13 + 6 unequal charges on the sphere S² with the logarithmic repulsion −ln r

19 classical particles lie on the unit sphere in ℝ³: 13 of kind A with charge q = 1 and 6 of kind B with charge q = 2. A pair at chord distance r has the energy qq′ times −ln r. Enclose the lowest total energy E₀.

Bounds are rounded outwards (lower ones down, upper ones up). Unless stated otherwise, gaps come from the printed bounds, and shares of the gap are rounded so that they add up.

With t = x·y = 1 − r²/2, two unit charges have f(t) = −½ ln(2 − 2t). The zonal polynomials of S² are P₁ = t, P₂ = (3t² − 1)/2, P₃ = (5t³ − 3t)/2, P₄ = (35t⁴ − 30t² + 3)/8, … By the addition theorem, Σ_ij z_i z_j P_k(t_ij) ≥ 0 for any weights z.

First take z = q. Then any h = Σ c_k P_k ≤ f with c₁, c₂, … ≥ 0 gives E₀ ≥ [625c₀ − 37h(1)]/2, as Σq = 25 and Σq² = 37. That is the Delsarte–Yudin problem for M = 625/37 ≈ 16.892 equal particles. If their low multipoles vanished, a particle's partners would have Σ t^j = M⟨t^j⟩ − 1, with the uniform average ⟨t^j⟩, that is −1, 4.6306, −1, 2.3784, −1, 1.4131, … The best h of degree m touches f at the nodes t of their Gauss or Radau rule, with weights w, and proves 18.5 Σ w f. The table uses the unrounded t and w.
m | t (w) | f(t) | lower bound
1 | −0.063 (15.89) | −0.3771 | −110.9
2 | −1 (3.92), 0.244 (11.97) | −0.6931, −0.2068 | −96.08
3 | −0.614 (7.73), 0.459 (8.16) | −0.5859, −0.03964 | −89.77
4 | −1 (1.67), −0.366 (7.78), 0.546 (6.44) | −0.6931, −0.5026, 0.04822 | −88.00
5 | −0.815 (3.87), −0.157 (6.62), 0.592 (5.4) | −0.6447, −0.4197, 0.1023 | −87.379
6 | −1 (0.5), −0.748 (3.86), −0.122 (6.27), 0.598 (5.27) | −0.6931, −0.6258, −0.4041, 0.1085 | −87.335

A single h touches f at the same t for all pairs, whatever their charges. Instead give pairs of the kinds a and b their own h_ab = c_ab + Σ G_k[a, b] P_k ≤ f. If the matrices G_k are positive semidefinite, each multipole term T_k = ½ Σ_ij q_i q_j G_k[a_i, a_j] P_k(t_ij) is nonnegative, and E is a constant plus Σ_pairs qq′(f − h_ab) + Σ T_k. A certificate of degree 4, checked in interval arithmetic, is
h_AA = −0.23079 + 0.6585 P₁ + 0.2781 P₂ + 0.1275 P₃ + 0.0454 P₄
h_AB = −0.23484 + 0.6393 P₁ + 0.2539 P₂ + 0.1024 P₃ + 0.0294 P₄
h_BB = −0.24075 + 0.6207 P₁ + 0.2319 P₂ + 0.0827 P₃ + 0.0191 P₄
The G_k pass an exact positivity test, with determinants 2.6×10⁻⁵, 2.6×10⁻⁵, 5.8×10⁻⁵, 2.8×10⁻⁶. The constant is qq′c_ab for each pair, less ½q² Σ_k G_k[a, a] for each particle:
E₀ ≥ 78 × (−0.23079) + 156 × (−0.23484) + 60 × (−0.24075) − 6.5 × 1.1095 − 12 × 0.9544 = −87.74621.

Semidefinite programs give the best certificates. The middle columns are the dual optimum's nearest shell with at least 0.05 partners, as t (partners), and are uncertified.
degree | A around A | A around B | B around B | lower bound | seconds
1 | −0.021 (12) | −0.065 (13) | −0.112 (5) | −110.8 | 0.08
2 | 0.303 (9.54) | 0.239 (9.19) | 0.171 (4.12) | −95.97 | 0.1
4 | 0.635 (5.27) | 0.532 (4.58) | 0.423 (2.72) | −87.736 | 0.2
5 | 0.702 (4.01) | 0.572 (4.08) | 0.439 (2.47) | −87.015 | 0.3
7 | 0.723 (3.13) | 0.595 (4.42) | 0.437 (1.93) | −86.8249 | 0.4
12 | 0.723 (3) | 0.599 (4.45) | 0.459 (1.65) | −86.7948 | 0.7
20 | 0.724 (2.85) | 0.599 (4.7) | 0.458 (1.46) | −86.7946 | 1.3

The best of 800 numerical descents (point group Cs) has its nearest pairs in these ranges (up to four in a row).
pairs | t (partners) | energy of all such pairs
A around A | 0.76 to 0.69 (3.23), 0.26 to 0.2 (1.23), 0.14 to 0.09 (0.62), 0.01 to −0.04 (1.38) | −20.8548
A around B | 0.63 to 0.56 (4), 0.06 to −0.1 (5), −0.44 to −0.46 (1), −0.59 to −0.69 (2.5) | −44.1489
B around B | 0.46 to 0.44 (2), −0.29 to −0.31 (1), −0.59 to −0.6 (1), −0.74 (0.33) | −21.7705
So −86.7946 ≤ E₀ ≤ −86.7742. Relative to the correlation energy (the 29.99 saved over random positions), the gap is 1.9% with a single h of degree 6, and with matrices 80% at degree 1, 31% at 2, 3.2% at 4, 0.80% at 5, 0.17% at 7, 0.069% at 12 and 0.068% at 20.

From unrounded values, the last gap comes from f − h on AB pairs (22%), f − h on AA pairs (20%), T₅ (12%), T₆ (12%) and other terms, each no larger (34% in all). In the degree-20 certificate, the top eigenvectors of G₁, G₂, …, times the charges, weight a B 1.92, 1.75, 1.5, 1.16, 0.71, 0.12 times as much as an A, against the charge ratio 2.